A Delsarte–Yudin test of 4 mutually unbiased bases in dimension 3 as a ground state of exp(−r²) on ℂP²

N = 12 pure states of a system with 3 levels act as classical particles. Unit vectors x and y have the distance r = √(1 − |⟨x,y⟩|²). The energy E sums exp(−r²) over all 66 pairs, and E₀ is its minimum. The candidate is all 4 mutually unbiased bases that are known to exist here.

Bounds are rounded outwards (lower ones down, upper ones up).

A vector is orthogonal to the 2 others of its basis, and has squared overlap 1/3 with the 9 in other bases.

With t = |⟨x,y⟩|², a pair has f(t) = exp(t − 1). The zonal polynomials of ℂP² are P₁ = (3t − 1)/2, P₂ = (10t² − 8t + 1)/3, P₃ = (35t³ − 45t² + 15t − 1)/4, … Decimals are calculated from unrounded values, and then rounded.
t | partners n | f | P₁ | P₂ | P₃
0 | 2 | 0.36787944 | −1/2 | 1/3 | −1/4
1/3 | 9 | 0.51341712 | 0 | −5/27 | 2/27
So E/N = ½ Σ n f = 2.6782565. The candidate's structure factors S_k = 1 + Σ n P_k are S₁ = 0, S₂ = 0, S₃ = 7/6, so it's a 2-design. Any configuration's S_k are sums of squares, and for h = Σ c_k P_k,
2E/N = 12c₀ − h(1) + Σ n (f − h) + Σ_(k≥1) c_k S_k.
A bound needs h ≤ f and c₁, c₂, … ≥ 0.

Equality needs h to touch f at each of the candidate's values of t, tangentially except at 0. That takes degree 2, which the design's strength covers. The divided differences of f at 0, 1/3, 1/3 are
order 0: 0.36787944, 0.51341712, 0.51341712
order 1: 0.43661303, 0.51341712
order 2: 0.23041226
Newton's products expand as
t = 1/3 + (2/3) P₁
t(t − 1/3) = 1/18 + (14/45) P₁ + (3/10) P₂
So h = 0.5262178 + 0.36275917 P₁ + 0.069123677 P₂. The slack f − h = t(t − 1/3)² f⁽³⁾(ξ)/6 is nonnegative, like every derivative of f.

Hence E₀/N ≥ (12c₀ − h(1))/2 ≈ (12 × 0.5262178 − 0.95810065)/2. Both slack sums vanish exactly on the candidate, so it is a ground state, and 2.678256 ≤ E₀/N ≤ 2.678257. Newton's products have no negative coefficient on P₁, P₂, …, so the proof works for every f with nonnegative derivatives: the candidate is universally optimal in Cohn and Kumar's sense.

Lower degrees give 2.657 (degree 1, contacts at 0.273).